Building Bazley's bound for ¹Σ⁺, ³Σ⁺ and ³Π in LiHeH⁴⁺ (line with spacings R and 3R/2, R = 1.25 bohr)

Two electrons move in the continuum around fixed nuclei: Li, H and He lie on a line in that order, with spacings R and 3R/2, where R = 1.25. In atomic units Ĥ = h₁ + h₂ + 1/r₁₂, with h = −∇²/2 − 3/r_Li − 1/r_H − 2/r_He. Energies omit the nuclear repulsion, 3/1.25 + 2/1.875 + 6/3.125 ≈ 5.387. The point group is C∞v, of whose rotations about the z axis only multiples of 45° are used to sort the states. In each of the sectors ¹Σ⁺ (totally symmetric), ³Σ⁺ and ³Π (transforming like x), the levels are E₀ ≤ E₁ ≤ …, with each multiplet counted once. Which configurations carry the lower bound on E₀?

Bounds are rounded outwards (lower ones down, upper ones up). Gaps and percentages come from the printed numbers.

The states of h below −1 are counted by the eigenvalues above 1 of its Birman–Schwinger kernel. Expanding that in 1950 Sturmians, with a bound on the rest, shows that eigenvalue number 23 is at most 0.977, so there are only 22: 8×σ + 5×π + 2×δ. Gaussian orbitals |i⟩ approximate those, and 5×σ + 2×π more, marked °, allow for correlation. Bounds on their residuals prove h ≥ Σ eᵢ|i⟩⟨i| − 1(1 − P), where P projects on all 31. These are the main ones used below, with their radius about the centre of charge, their mean inverse distance from each kind of centre (which shows where they sit) and their e:

orbital | √⟨r²⟩ | ⟨1/r_Li⟩ | ⟨1/r_H⟩ | ⟨1/r_He⟩ | e
1σ | 1.33 | 2.97 | 0.84 | 0.33 | −5.972
2σ | 1.75 | 0.45 | 0.79 | 1.63 | −3.617
3σ | 1.44 | 0.81 | 1.27 | 0.94 | −3.076
1π | 1.76 | 0.79 | 0.70 | 0.37 | −2.407
4σ | 2.5 | 0.81 | 0.50 | 0.28 | −2.088
2π | 2.3 | 0.47 | 0.52 | 0.57 | −1.809
5σ | 2.6 | 0.50 | 0.58 | 0.50 | −1.641
6σ | 2.4 | 0.55 | 0.58 | 0.64 | −1.581
3π | 3.3 | 0.41 | 0.44 | 0.31 | −1.310
4π | 3.1 | 0.41 | 0.38 | 0.41 | −1.236
9σ° | 2.4 | 0.63 | 1.04 | 0.60 | −0.889
10σ° | 2.2 | 1.22 | 1.13 | 1.06 | −0.735
6π° | 2.5 | 0.64 | 0.83 | 0.45 | −0.561
7π° | 2.4 | 1.35 | 0.65 | 0.34 | −0.250
12σ° | 2.3 | 1.35 | 0.78 | 0.49 | −0.205
13σ° | 1.9 | 1.98 | 0.73 | 1.24 | −0.010

Without repulsion a configuration has its bare energy, the sum of its e. A state with an electron outside P is only known to lie above −5.972 − 1 = −6.972, a ceiling on every bound from these orbitals. Bazley's projection restores part of the repulsion: by Cauchy–Schwarz, 1/r₁₂ is at least the operator that is (Q r₁₂ Q)⁻¹ on a set Q of configurations and 0 elsewhere, so that replacement lowers every level. A bound is set either by an eigenvalue of the matrix inside Q or by something left outside. Q starts from the lowest configuration. Each later step adds the lowest one outside if that holds the bound down, and otherwise the one that gains most at that step. The first few give a certificate: with their bare energies D on a diagonal and a rounded matrix M ≥ Q r₁₂ Q, completing squares in D + M⁻¹ − x leaves as many negative ones as there are eigenvalues below x. That is done with the exact M⁻¹ and shown rounded, without terms under 0.0005, and rounding M and x can leave it a little below the table's row for the same configurations. The conclusions use each table's last row, and not these short certificates.

¹Σ⁺ has 13·14/2 (σ⊗σ) + 7·8/2 (π⊗π) + 2·3/2 (δ⊗δ) = 122 configurations. From above, 256 correlated Gaussians give −10.2347, which leaves 1.7093 to recover from bare (1σ)².

added to Q | its bare energy | bound set by | E₀ ≥ | recovered
(1σ)² | −5.972 − 5.972 = −11.944 | Q's matrix | −10.589 | 79.3%
1σ 4σ | −5.972 − 2.088 = −8.060 | Q's matrix | −10.562 | 80.9%
1σ 13σ° | −5.972 − 0.010 = −5.982 | Q's matrix | −10.550 | 81.6%
1σ 3σ | −5.972 − 3.076 = −9.048 | Q's matrix | −10.537 | 82.3%
1σ 10σ° | −5.972 − 0.735 = −6.707 | Q's matrix | −10.523 | 83.1%
1σ 6σ | −5.972 − 1.581 = −7.553 | Q's matrix | −10.503 | 84.3%
1σ 2σ | −5.972 − 3.617 = −9.589 | Q's matrix | −10.490 | 85.1%
all 122 |  | Q's matrix | −10.383 | 91.3%

For the first three, with x = −10.552:

rows of M | rows of M⁻¹, to four decimals | diagonal of D + M⁻¹ − x
0.738  −0.175  −0.105 | 1.4016  0.1429  0.0890 | 0.0096
−0.175  1.804  −0.140 | 0.1429  0.5721  0.0506 | 3.0641
−0.105  −0.140  1.878 | 0.0890  0.0506  0.5412 | 5.1112

The quadratic form is about 5.111(v₃ + 0.017v₁ + 0.010v₂)² + 3.064(v₂ + 0.046v₁)² + 0.0014v₁². Outside Q nothing is below 1σ 2σ at −9.589, so E₀ ≥ −10.552, against the table's −10.550.

³Σ⁺ has 13·12/2 (σ⊗σ) + 7·6/2 (π⊗π) + 2·1/2 (δ⊗δ) = 100 configurations. From above, 256 correlated Gaussians give −9.1881, which leaves 0.4009 to recover from bare 1σ 2σ.

added to Q | its bare energy | bound set by | E₀ ≥ | recovered
1σ 2σ | −5.972 − 3.617 = −9.589 | Q's matrix | −9.222 | 91.5%
1σ 3σ | −5.972 − 3.076 = −9.048 | Q's matrix | −9.214 | 93.5%
2σ 3σ | −3.617 − 3.076 = −6.693 | Q's matrix | −9.212 | 94.0%
1σ 5σ | −5.972 − 1.641 = −7.613 | Q's matrix | −9.211 | 94.3%
2σ 4σ | −3.617 − 2.088 = −5.705 | Q's matrix | −9.210 | 94.5%
2σ 12σ° | −3.617 − 0.205 = −3.822 | Q's matrix | −9.209 | 94.8%
1σ 9σ° | −5.972 − 0.889 = −6.861 | Q's matrix | −9.208 | 95.0%
all 100 |  | Q's matrix | −9.205 | 95.8%

For the first three, with x = −9.213:

rows of M | rows of M⁻¹, to four decimals | diagonal of D + M⁻¹ − x
2.722  −0.666  −0.217 | 0.4032  0.1354  0.0334 | 0.0272
−0.666  1.960  0.094 | 0.1354  0.5567  −0.0102 | 0.7217
−0.217  0.094  2.240 | 0.0334  −0.0102  0.4501 | 2.9701

The quadratic form is about 2.970(v₃ + 0.011v₁ − 0.003v₂)² + 0.722(v₂ + 0.188v₁)² + 0.0013v₁². Outside Q nothing is below 1σ 4σ at −8.060, so E₀ ≥ −9.213, against the table's −9.212.

³Π has 13·7 (σ⊗π) + 7·2 (π⊗δ) = 105 configurations. From above, 256 correlated Gaussians give −7.7288, which leaves 0.6502 to recover from bare 1σ 1π.

added to Q | its bare energy | bound set by | E₀ ≥ | recovered
1σ 1π | −5.972 − 2.407 = −8.379 | Q's matrix | −7.785 | 91.4%
1σ 3π | −5.972 − 1.310 = −7.282 | 1σ 2π | −7.781 | 92.0%
1σ 2π | −5.972 − 1.809 = −7.781 | Q's matrix | −7.780 | 92.1%
1π 4σ | −2.407 − 2.088 = −4.495 | Q's matrix | −7.776 | 92.7%
1σ 6π° | −5.972 − 0.561 = −6.533 | Q's matrix | −7.772 | 93.4%
1σ 4π | −5.972 − 1.236 = −7.208 | Q's matrix | −7.768 | 94.0%
1σ 7π° | −5.972 − 0.250 = −6.222 | Q's matrix | −7.764 | 94.6%
all 105 |  | Q's matrix | −7.748 | 97.0%

For the first three, with x = −7.78:

rows of M | rows of M⁻¹, to four decimals | diagonal of D + M⁻¹ − x
1.684  −0.293  0.405 | 0.6221  0.0469  −0.0834 | 0.0231
−0.293  3.049  −0.469 | 0.0469  0.3403  0.0510 | 0.8383
0.405  −0.469  2.756 | −0.0834  0.0510  0.3838 | 0.3828

The quadratic form is about 0.838(v₂ + 0.056v₁ + 0.061v₃)² + 0.380(v₃ − 0.227v₁)² + 0.0008v₁². Outside Q nothing is below 1σ 4π at −7.208, so E₀ ≥ −7.78.

Taking out of the full Q every configuration with an orbital of one symmetry lowers the bounds by:

orbitals | ¹Σ⁺ | ³Σ⁺ | ³Π
σ | 1.561 (to bare (1σ)²) | 0.384 (to bare 1σ 2σ) | 0.631 (to bare 1σ 1π)
π | 0.034 | 0.001 | 0.631 (to bare 1σ 1π)
δ | under 0.001 | under 0.001 | 0.002

The full bounds took 19 s. In the vector that attains each (uncertified), the slack comes from the projected repulsion and from replacing h by e. Those two parts reach from the unrounded bound up to that vector's own true energy, and so need not add up to the gap to the Gaussians' upper bound. That gap is also given relative to the ionization energy (the ion's ground energy, from a separate trial function, less this level's upper bound: −5.963 + 10.234 = 4.271 for ¹Σ⁺, −5.963 + 9.188 = 3.225 for ³Σ⁺, −5.963 + 7.728 = 1.765 for ³Π).

sector | leading weights | true − projected repulsion | ⟨h₁ + h₂⟩ − bare | gap
¹Σ⁺ | (1σ)² 0.976, 1σ 3σ 0.0071, 1σ 4σ 0.0053 | 1.6132 − 1.4701 = 0.1431 | 0.0252 | 0.1483 (3.5%)
³Σ⁺ | 1σ 2σ 0.962, 1σ 3σ 0.037, 1σ 5σ 0.00018 | 0.3634 − 0.3627 = 0.0007 | 0.0167 | 0.0169 (0.52%)
³Π | 1σ 1π 0.904, 1σ 2π 0.080, 1σ 3π 0.0082 | 0.5720 − 0.5626 = 0.0094 | 0.0124 | 0.0192 (1.1%)